A moment hierarchy for spins 1/2 on a polyhedron of 4 triangles, 8 quadrilaterals and 4 hexagons

All 20 sites have spin s = 1/2. H = Σ J Sᵢ·Sⱼ over 34 bonds:
J = 1 on the path 1–2–…–20, 1–6, 1–7, 2–8, 3–6, 3–8, 4–20, 5–12, 7–10, 9–19, 11–14, 13–16, 13–17, 14–18, 15–18, 17–20
It has 1,048,576 states and 8 site symmetries. Enclose its ground-state energy E₀.

Bounds are rounded outwards (lower ones down, upper ones up). Gaps and percentages come from the printed bounds.

Luttinger–Tisza. As a matrix, J + diag(μ) ⪰ 0 for μ = 1.82 on {1,2,15,16}, 3.06 on {3,6,7,8,13,14,17,18} and 2.95 on {4,5,9,10,11,12,19,20}. Then H + ½Σ μSᵢ² is a sum of squares, and E₀ ≥ −½Σ μ s(s+1) = −½(4×1.82×0.75 + 8×3.06×0.75 + 8×2.95×0.75) ≥ −20.760. With s² instead, unentangled states have ⟨H⟩ ≥ −6.920.

Or split H into solvable pieces and their symmetry images, and add up the minima. S(A) sums the spins on the sites A:
  0.5 S₃·S(2,4,6,8) ≥ −0.5×(1/2)×(2 + 1) = −0.75 [8 images]
  0.5 S₁·S(2,6,7) ≥ −0.5×(1/2)×(3/2 + 1) = −0.625; likewise S₂·S(1,3,8), S₁₅·S(14,16,18) and S₁₆·S(13,15,17)
  0.5 S₄·S(3,5,20) ≥ −0.5×(1/2)×(3/2 + 1) = −0.625 [8 images]
Pairs in several pieces get their full J: 2×0.5 = 1 on 1–2, 1–6, 3–4, 3–6, 3–8, 4–5, 4–20 (and pairs equivalent by symmetry). So E₀ ≥ −8×0.75 − 4×0.625 − 8×0.625 = −13.5. Luttinger–Tisza's optimum would make 0.5 S₄·S(3,5,20) ≈ −1.10, below its minimum.

From above, couple spins of sizes a and b to c (a ⊗ b → c), step by step. In a coupled state Sᵢ acts as gᵢS(A) (projection theorem), with g = 1 at first. Joining A to B adds the energy K times the product S(A)·S(B), where K = Σ J gᵢgⱼ over the bonds between them:
  Align S(1,8) to 1: g = 1/2.
  Align S(3,5) to 1: g = 1/2.
  Align S(4,6) to 1: g = 1/2.
  Align S(7,9) to 1: g = 1/2.
  Align S(12,14) to 1: g = 1/2.
  Align S(13,15) to 1: g = 1/2.
  Align S(17,19) to 1: g = 1/2.
  Align S(18,20) to 1: g = 1/2.
  S(13,15) with S₁₆, 1 ⊗ 1/2 → 1/2: product (0.75 − 2 − 0.75)/2 = −1, K = 2×1×(1/2) = 1, energy −1; g scales by (2 − 1)/0.75 = 4/3 and −1/3.
  S(3,5) with S(4,6), 1 ⊗ 1 → 0: product (0 − 2 − 2)/2 = −2, K = 4×1×(1/2)×(1/2) = 1, energy −2.
  S(12,14) with S(13,15,16), 1 ⊗ 1/2 → 1/2: product (0.75 − 2 − 0.75)/2 = −1, K = 3×1×(1/2)×(2/3) = 1, energy −1; g scales by (2 − 1)/0.75 = 4/3 and −1/3.
  S(17,19) with S(18,20), 1 ⊗ 1 → 0: product (0 − 2 − 2)/2 = −2, K = 4×1×(1/2)×(1/2) = 1, energy −2.
  S(7,9) with S₁₀, 1 ⊗ 1/2 → 1/2: product (0.75 − 2 − 0.75)/2 = −1, K = 2×1×(1/2) = 1, energy −1; g scales by (2 − 1)/0.75 = 4/3 and −1/3.
  S₂ with S(7,9,10), 1/2 ⊗ 1/2 → 1: product (2 − 0.75 − 0.75)/2 = 0.25, K = 0, energy 0; g scales by 1/2 and 1/2.
  S₁₁ with S(12…16), 1/2 ⊗ 1/2 → 0: product (0 − 0.75 − 0.75)/2 = −0.75, K = 2×1×(2/3) = 4/3, energy −1.
  S(1,8) with S(2,7,9,10), 1 ⊗ 1 → 0: product (0 − 2 − 2)/2 = −2, K = 2×1×(1/2)×(1/2) + 3×1×(1/3)×(1/2) = 1, energy −2.
So E₀ ≤ −4×1 − 3×2 = −10, with S = 0.

Matrix-product states of spin 0 keeping 10, 30 and 100 multiplets (0.9 s) certify E₀ ≤ −11.253, −11.264 and −11.264. From below, minimize ⟨H⟩ over moments that obey ⟨O†O⟩ ≥ 0 for O in a growing span of operators, and two commutator conditions that any ground state meets. Quadratics are Sᵢ·Sⱼ, Sᵢ×Sⱼ and the symmetric traceless tensors SᵢᵃSⱼᵇ. Gaps are relative to the best trial energy, −11.264:
  the identity and the 20 spins, which is Luttinger–Tisza with the best μ (30 moments, <0.1 s): E₀ ≥ −20.730, gap 84%
  + quadratics on the 34 bonds (245 moments, 0.1 s): E₀ ≥ −11.848, gap 5.2%
  + quadratics on 86 pairs within distance 2 (1047 moments, 1 s): E₀ ≥ −11.666, gap 3.6%
  + quadratics on all 190 pairs (1928 moments, 9 s): E₀ ≥ −11.465, gap 1.8%
  + ⟨[H, Sᵢ·Sⱼ×Sₖ]⟩ = 0 (1928 moments, 8 s): E₀ ≥ −11.438, gap 1.5%
  + ⟨[O†, [H, O]]⟩ ≥ 0 (1928 moments, 30 s): E₀ ≥ −11.396, gap 1.2%
  + Sᵢ(Sⱼ·Sₖ) and Sᵢ·Sⱼ×Sₖ on connected sites (5465 moments, 100 s): E₀ ≥ −11.299, gap 0.31%
So −0.5650 ≤ E₀/20 ≤ −0.5632. Entanglement gains at least −6.92 + 11.264 = 4.344, and the enclosure's width, 0.035, is 0.81% of that.

The quadratics gain 9.265 in reaching −11.465. That bound falls to −11.627 (2% of the gain lost) without Sᵢ·Sⱼ, falls to −11.548 (under 1% of the gain lost) without Sᵢ×Sⱼ and falls to −11.477 (under 1% of the gain lost) without the tensors.

Uncertified mean ⟨Sᵢ·Sⱼ⟩ in the last relaxation (trial state in brackets), for 58 of the 190 pairs:
  distance 1: −0.628 (−0.628) on 2 pairs like 1–2, −0.175 (−0.176) on 8 pairs like 1–6, −0.388 (−0.391) on 8 pairs like 3–4, −0.453 (−0.451) on 4 pairs like 3–6, −0.196 (−0.191) on 4 pairs like 3–8, −0.440 (−0.445) on 4 pairs like 4–5, −0.296 (−0.282) on 4 pairs like 4–20
  distance 2: 0.120 (0.121) on 8 pairs like 1–3
  distance 3: −0.069 (−0.071) on 8 pairs like 1–4
  distance 4: 0.005 (0.005) on 8 pairs like 1–13
The pieces' gap of 20% arises as the trial state's unrounded correlations give 0.5 S₃·S(2,4,6,8) ≈ −0.60 against −0.75, 0.5 S₁·S(2,6,7) ≈ −0.49 against −0.625 and 0.5 S₄·S(3,5,20) ≈ −0.56 against −0.625.

With ⟨H⟩ at most the trial energy, quadratics and commutators certify that in any ground state ⟨Sᵢ·Sⱼ⟩, averaged over the 8 pairs like 1–6, is in [−0.259, −0.115], out of [−0.75, 0.25]. Likewise S(S+1) ≤ 1.1, so the total spin is 0.